Quantum bond vibrations in a C₂₀H₁₄ skeleton with one five-membered ring, one six-membered ring, one seven-membered ring and one eight-membered ring

In a Su–Schrieffer–Heeger model without Coulomb terms, 20 π electrons in all, each of spin ½, move on 20 carbon atoms, bonded along 1–2–3–4–5–6–1, 3–9–8–7–4, 7–14–13–12–11–10–8, 10–20–19–18–17–16–15–11. The one-electron matrix h has −t on each of the 23 bonds, and each t is the coordinate of its own untruncated oscillator, with the potential (t − 1)²/κ and the quantum ω. In units of an unstrained bond's hopping, κ = 0.5 and ω = 0.1. Enclose the ground energy E, counted from the free oscillators' zero-point energy.

Bounds are rounded outwards (lower ones down, upper ones up), and both terms of a bond's energy are rounded so as to lower it. The tables' gaps come from the printed numbers.

At t = 1, det(x + h) = x²⁰ − 23x¹⁸ + 221x¹⁶ − 2x¹⁵ − 1159x¹⁴ + 26x¹³ + 3634x¹² − 132x¹¹ − 7005x¹⁰ + 338x⁹ + 8197x⁸ − 468x⁷ − 5503x⁶ + 346x⁵ + 1859x⁴ − 124x³ − 227x² + 16x + 1. The occupied Hückel levels are −2.509, −2.146, −1.766, −1.620, −1.487, −1.345, −1.137, −0.841, −0.487, −0.114, which before rounding give −26.908. A Lewis structure that doubles 1–6, 2–3, 4–5, 7–14, 8–9, 10–20, 11–15, 12–13, 16–17, 18–19, at t = 1.5, gives E ≤ −10·2.5 = −25.

At any geometry the electrons' energy is at least −tr|X|, with X = h − μ, and tr|X| ≤ tr(A + XA⁻¹X)/2 for every matrix A > 0. That is quadratic in the t's, so H lies above a set of softened harmonic oscillators. For μ = 0 and a diagonal A, each atom adds −A/2. A bond gains −ct², with c the mean of 1/A on its two atoms, and its ground energy is −c/(1 − κc) + (ω/2)(√(1 − κc) − 1).
A = 2, as in McClelland's bound, gives E ≥ −20·1 − 23(0.6667 + 0.0067) = −35.4882. Better, take A = 1.9 on the 14 atoms with two bonds and 2.3 on the six atoms with three bonds:
ten bonds of type 2–2: c = 10/19, 1 − κc = 14/19, energy −0.7143 − 0.0071
eight bonds of type 2–3: c = 210/437, 1 − κc = 332/437, energy −0.6326 − 0.0065
five bonds of type 3–3: c = 10/23, 1 − κc = 18/23, energy −0.5556 − 0.0058
So E ≥ −(14·1.9 + 6·2.3)/2 − 10·0.7214 − 8·0.6391 − 5·0.5614 = −35.3338.

From above, relaxing the bonds to t = 1 + κp, with p the bond order, moves the levels to −3.19, −2.76, −2.32, −2.11, −1.92, −1.78, −1.49, −1.07, −0.71, −0.25, at an elastic cost of 4.166. From the unrounded levels, that determinant gives E ≤ −31.024, and mixing in states with one phonon and one electron–hole pair gives E ≤ −31.087 (40 ms). The unrounded levels' HOMO–LUMO gap goes from 0.154 to 0.447. The tables give upper minus lower bound relative to the upper bound's gain over Hückel, here 4.179. The choice A = |X|, with μ at the Fermi level, makes the inequality exact at one geometry. At the relaxed one its diagonal is 1.76, 1.70, 2.04, 1.98, 1.72, 1.74, 1.92, 1.99, 1.55, 1.88, 1.95, 1.66, 1.70, 1.66, 1.63, 1.68, 1.65, 1.67, 1.66, 1.65. The first two rows are worked above, and each later bound is a separate certificate with a full matrix A.
A | E ≥ | gap
a number | −35.4882 | 105%
by number of bonds | −35.3338 | 102%
|X| with every t ≈ 1.29 | no bound: the oscillators are unstable | undefined
|X| at the relaxed geometry | −31.394 | 7.3%
optimized (40 ms) | −31.363 | 6.6%

At the relaxed geometry the comparison potential touches the true one and is convex, so for classical nuclei that geometry is the global minimum (to 10⁻⁶ in energy). The optimized A leaves frequencies of 0.40 to 0.88 times ω. Against the determinant it loses 0.339, 6.9% of that in the potential's minimum and 93.1% in zero-point energy, while the phonon admixture gains 0.063. Uncertified:
bonds | Hückel p | relaxed t | mean t in the lower bound
1–2 | 0.72 | 1.37 | 1.36
1–6 | 0.60 | 1.29 | 1.30
2–3 | 0.55 | 1.27 | 1.28
3–4 | 0.49 | 1.25 | 1.25
3–9 | 0.57 | 1.28 | 1.27
4–5 | 0.57 | 1.28 | 1.29
4–7 | 0.51 | 1.25 | 1.24
5–6 | 0.71 | 1.36 | 1.35
7–8 | 0.45 | 1.20 | 1.21
7–14 | 0.58 | 1.31 | 1.31
8–9 | 0.60 | 1.32 | 1.32
8–10 | 0.52 | 1.26 | 1.25
10–11 | 0.52 | 1.29 | 1.25
10–20 | 0.47 | 1.19 | 1.24
11–12 | 0.63 | 1.31 | 1.30
11–15 | 0.41 | 1.17 | 1.21
12–13 | 0.62 | 1.32 | 1.32
13–14 | 0.67 | 1.32 | 1.32
15–16 | 0.78 | 1.43 | 1.39
16–17 | 0.48 | 1.19 | 1.23
17–18 | 0.75 | 1.42 | 1.38
18–19 | 0.50 | 1.20 | 1.24
19–20 | 0.75 | 1.42 | 1.37

one change | range of relaxed t | E ≥, relaxed A | E ≥, optimized A | E ≤ | gap
ω = 0.03 | as above | −31.136 | −31.132 | −31.044 | 2.1%
ω = 0.3 | as above | −32.133 | −31.939 | −31.192 | 17%
ω = 0.5 | as above | −32.872 | −32.448 | −31.279 | 27%
ω = 1 | as above | −34.719 | −33.585 | −31.447 | 47%
κ = 0.1 | 1.04 to 1.08 | −27.827 | −27.820 | −27.739 | 9.7%
κ = 0.2 | 1.07 to 1.16 | −28.730 | −28.714 | −28.572 | 8.5%
κ = 0.3 | 1.11 to 1.25 | −29.622 | −29.600 | −29.408 | 7.7%
κ = 1.2 | 1.34 to 2.09 | unstable | −37.538 | −37.049 | 4.8%
κ = 1.5 | 1.39 to 2.39 | unstable | −40.220 | −39.655 | 4.4%